The order of the low levels of NH⁶⁺ at R = 0.25 bohr

Two electrons move in the continuum around fixed nuclei: N and H are a distance R apart, where R = 0.25. In atomic units Ĥ = h₁ + h₂ + 1/r₁₂, with h = −∇²/2 − 7/r_N − 1/r_H. Energies omit the nuclear repulsion, 7/0.25 = 28. The point group is C∞v, of whose rotations about the z axis only multiples of 45° are used to sort the states. Levels are numbered 1¹Σ⁺, 2¹Σ⁺, … in each sector. How much of their order can be proved?

Bounds are rounded outwards (lower ones down, upper ones up). Gaps come from the printed numbers.

The states of h below −2.9 are counted by the eigenvalues above 1 of its Birman–Schwinger kernel. Expanding that in 1300 Sturmians, with a bound on the rest, shows that eigenvalue number 15 is at most 0.841, so there are only 14: 6×σ + 3×π + δ. Gaussian orbitals |i⟩ approximate those, and 5×σ + 3×π + δ more allow for correlation. Bounds on their residuals prove h ≥ Σ eᵢ|i⟩⟨i| − 2.9(1 − P), where P projects on all 27. These are the main ones used below, with their radius about the centre of charge, their mean inverse distance from each kind of centre (which shows where they sit) and their e:

orbital | √⟨r²⟩ | ⟨1/r_N⟩ | ⟨1/r_H⟩ | e
1σ | 0.241 | 7.11 | 3.86 | −28.264
2σ | 0.670 | 2.10 | 2.44 | −8.341
1π | 0.702 | 1.94 | 1.78 | −7.818
3σ | 0.852 | 1.87 | 1.42 | −7.490

Without repulsion a configuration has its bare energy, the sum of its e. A state with an electron outside P is only known to lie above −28.264 − 2.9 = −31.164, a ceiling on every bound from these orbitals. Bazley's projection restores part of the repulsion: by Cauchy–Schwarz, 1/r₁₂ is at least the operator that is (Q r₁₂ Q)⁻¹ on a set Q of configurations and 0 elsewhere, so that replacement lowers every level. Here Q holds all 729 products, and the true Ĥ in the same space gives upper bounds (5.2 s). Each gap is relative to the level's distance below the one-electron ion at −28.262.

level | leading configuration (uncertified) | its bare energy | lower | upper | gap
1¹Σ⁺ | (1σ)² over 99% | −28.264 − 28.264 = −56.528 | −52.477 | −52.190 | 1.2%
1³Σ⁺ | 1σ 2σ 96% | −28.264 − 8.341 = −36.605 | −34.918 | −34.898 | 0.30%
2¹Σ⁺ | 1σ 2σ 96% | −28.264 − 8.341 = −36.605 | −34.669 | −34.595 | 1.2%
1³Π | 1σ 1π 98% | −28.264 − 7.818 = −36.082 | −34.438 | −34.417 | 0.34%
2³Σ⁺ | 1σ 3σ 96% | −28.264 − 7.490 = −35.754 | −34.363 | −34.347 | 0.26%
1¹Π | 1σ 1π 97% | −28.264 − 7.818 = −36.082 | −34.261 | −34.204 | 0.96%
3¹Σ⁺ | 1σ 3σ 96% | −28.264 − 7.490 = −35.754 | −34.154 | −34.095 | 1.0%

The same calculation puts every other level at −31.164 or above, so exactly 3·1 + 1·2 + 2·3 + 1·6 = 17 states lie lower, counting each level's spin and spatial degeneracy. The proved order is 1¹Σ⁺ < 1³Σ⁺ < 2¹Σ⁺ < 1³Π < 2³Σ⁺ < 1¹Π < 3¹Σ⁺. Repulsion puts 2³Σ⁺ below 1¹Π, although 1σ 3σ starts 0.328 above 1σ 1π.

Separate Temple–Lehmann bounds with correlated Gaussians narrow 1¹Σ⁺ to [−52.1995985, −52.1995734], 1³Σ⁺ to [−34.90531, −34.90120] and 1³Π to [−34.421222, −34.420848].

Where one configuration makes up at least half of both a triplet and a singlet of the same symmetry, the best of these enclosures test Hund's rule. The means are those of the pure configuration in each spin:

configuration | levels | ⟨r₁₂⟩ | ⟨1/r₁₂⟩ | singlet − triplet | lower level
1σ 2σ | 1³Σ⁺, 2¹Σ⁺ | 0.678, 0.631 | 1.78, 2.16 | [0.23220, 0.31031] | triplet
1σ 1π | 1³Π, 1¹Π | 0.700, 0.657 | 1.73, 2.02 | [0.159848, 0.217222] | triplet
1σ 3σ | 2³Σ⁺, 3¹Σ⁺ | 0.823, 0.807 | 1.44, 1.75 | [0.193, 0.268] | triplet